Testing the correlations of five spins 1/2

Let Cᵢⱼ = 4⟨Sᵢ·Sⱼ⟩, with ħ = 1. Does any state have these values?
  (a) C₁₂ = −0.8, C₁₃ = 0.5, C₁₄ = −0.2, C₁₅ = −1.1, C₂₃ = −0.5, C₂₄ = 0.2, C₂₅ = 0.5, C₃₄ = −1.1, C₃₅ = −1.4, C₄₅ = 0.5
  (b) C₁₂ = −0.2, C₁₃ = −0.7, C₁₄ = −1.3, C₁₅ = −2, C₂₃ = −1.9, C₂₄ = −1, C₂₅ = −0.7, C₃₄ = 0.3, C₃₅ = −0.1, C₄₅ = 0.4
  (c) C₁₂ = −0.9, C₁₃ = −2.1, C₁₄ = 0, C₁₅ = 0, C₂₃ = 0, C₂₄ = −2.1, C₂₅ = 0, C₃₄ = 0.1, C₃₅ = −0.1, C₄₅ = −0.7

(a) Each lies in a pair's range, [−3, 1]. The total spin S of a group fixes Σ Sᵢ·Sⱼ over its pairs at [S(S+1) − Σ s(s+1)]/2, and two groups with largest spins a ≥ b have a scalar product of at least −b(a + 1). So sums of C have floors, which the tables test on each group of sites.

For three sites, the sum over all pairs is at least 4·(3/4 − 3·(3/4))/2, at S = 1/2. The sum from each site in turn to the rest, such as C₁₂ + C₁₃, is at least 4·(−1/2)·2.
sites | all pairs ≥ −3 | each site with the rest ≥ −4
1 2 3 | −0.8 | −0.3, −1.3, 0
1 2 4 | −0.8 | −1, −0.6, 0
1 2 5 | −1.4 | −1.9, −0.3, −0.6
1 3 4 | −0.8 | 0.3, −0.6, −1.3
1 3 5 | −2 | −0.6, −0.9, −2.5
1 4 5 | −0.8 | −1.3, 0.3, −0.6
2 3 4 | −1.4 | −0.3, −1.6, −0.9
2 3 5 | −1.4 | 0, −1.9, −0.9
2 4 5 | 1.2 | 0.7, 0.7, 1
3 4 5 | −2 | −2.5, −0.6, −0.9

For four sites, the sum over all pairs is at least 4·(0 − 4·(3/4))/2, at S = 0. The sum from each site in turn to the rest, such as C₁₂ + C₁₃ + C₁₄, is at least 4·(−1/2)·(5/2). The three ways of splitting them into two pairs give sums such as C₁₃ + C₁₄ + C₂₃ + C₂₄, of at least 4·(−1)·2.
sites | all pairs ≥ −6 | each site with the rest ≥ −5 | two against two ≥ −8
1 2 3 4 | −1.9 | −0.5, −1.1, −1.1, −1.1 | 0, −2.6, −1.2
1 2 3 5 | −2.8 | −1.4, −0.8, −1.4, −2 | −0.6, −3.8, −1.2
1 2 4 5 | −0.9 | −2.1, −0.1, 0.5, −0.1 | −0.6, −1.2, 0
1 3 4 5 | −2.8 | −0.8, −2, −0.8, −2 | −3.8, −1.2, −0.6
2 3 4 5 | −1.8 | 0.2, −3, −0.4, −0.4 | −1.8, −0.6, −1.2

For five sites, the sum over all pairs is at least 4·(3/4 − 5·(3/4))/2, at S = 1/2. The sum from each site in turn to the rest, such as C₁₂ + C₁₃ + C₁₄ + C₁₅, is at least 4·(−1/2)·3.
sites | all pairs ≥ −6 | each site with the rest ≥ −6
1 2 3 4 5 | −3.4 | −1.6, −0.6, −2.5, −0.6, −1.5

All pass, which alone proves nothing. They belong to the mixture of 50% ↓₁↑₂↓₃↑₄↑₅, 30% (3,5)↑₁↓₂↑₄ and 20% (1,5)(3,4)↑₂, where (i,j) is a singlet and an arrow a fully polarized spin.

(b) Each lies in a pair's range, [−3, 1].

sites | all pairs ≥ −3 | each site with the rest ≥ −4
1 2 3 | −2.8 | −0.9, −2.1, −2.6
1 2 4 | −2.5 | −1.5, −1.2, −2.3
1 2 5 | −2.9 | −2.2, −0.9, −2.7
1 3 4 | −1.7 | −2, −0.4, −1
1 3 5 | −2.8 | −2.7, −0.8, −2.1
1 4 5 | −2.9 | −3.3, −0.9, −1.6
2 3 4 | −2.6 | −2.9, −1.6, −0.7
2 3 5 | −2.7 | −2.6, −2, −0.8
2 4 5 | −1.3 | −1.7, −0.6, −0.3
3 4 5 | 0.6 | 0.2, 0.7, 0.3

sites | all pairs ≥ −6 | each site with the rest ≥ −5 | two against two ≥ −8
1 2 3 4 | −4.8 | −2.2, −3.1, −2.3, −2 | −4.9, −3.1, −1.6
1 2 3 5 | −5.6 | −2.9, −2.8, −2.7, −2.8 | −5.3, −4.2, −1.7
1 2 4 5 | −4.8 | −3.5, −1.9, −1.9, −2.3 | −5, −2.8, −1.8
1 3 4 5 | −3.4 | −4, −0.5, −0.6, −1.7 | −3.1, −2, −1.7
2 3 4 5 | −3 | −3.6, −1.7, −0.3, −0.4 | −1.5, −1.9, −2.6

sites | all pairs ≥ −6 | each site with the rest ≥ −6
1 2 3 4 5 | −7.2 | −4.2, −3.8, −2.4, −1.6, −2.4

So no state has them: C₁₂ + C₁₃ + C₁₄ + C₁₅ + C₂₃ + C₂₄ + C₂₅ + C₃₄ + C₃₅ + C₄₅ = −0.2 − 0.7 − 1.3 − 2 − 1.9 − 1 − 0.7 + 0.3 − 0.1 + 0.4 = −7.2 is 20% beyond its floor.

(c) Each lies in a pair's range, [−3, 1].

sites | all pairs ≥ −3 | each site with the rest ≥ −4
1 2 3 | −3 | −3, −0.9, −2.1
1 2 4 | −3 | −0.9, −3, −2.1
1 2 5 | −0.9 | −0.9, −0.9, 0
1 3 4 | −2 | −2.1, −2, 0.1
1 3 5 | −2.2 | −2.1, −2.2, −0.1
1 4 5 | −0.7 | 0, −0.7, −0.7
2 3 4 | −2 | −2.1, 0.1, −2
2 3 5 | −0.1 | 0, −0.1, −0.1
2 4 5 | −2.8 | −2.1, −2.8, −0.7
3 4 5 | −0.7 | 0, −0.6, −0.8

sites | all pairs ≥ −6 | each site with the rest ≥ −5 | two against two ≥ −8
1 2 3 4 | −5 | −3, −3, −2, −2 | −4.2, −0.8, −5
1 2 3 5 | −3.1 | −3, −0.9, −2.2, −0.1 | −2.1, −1, −3.1
1 2 4 5 | −3.7 | −0.9, −3, −2.8, −0.7 | −2.1, −3.7, −1.6
1 3 4 5 | −2.8 | −2.1, −2.1, −0.6, −0.8 | 0, −2.7, −2.9
2 3 4 5 | −2.8 | −2.1, 0, −2.7, −0.8 | −2.1, −0.6, −2.9

sites | all pairs ≥ −6 | each site with the rest ≥ −6
1 2 3 4 5 | −5.8 | −3, −3, −2.1, −2.7, −0.8

All pass. They belong to the mixture of 70% (1,3)(2,4)↑₅, 20% (1,2)(4,5)↑₃ and 10% (1,2)↑₃↑₄↓₅.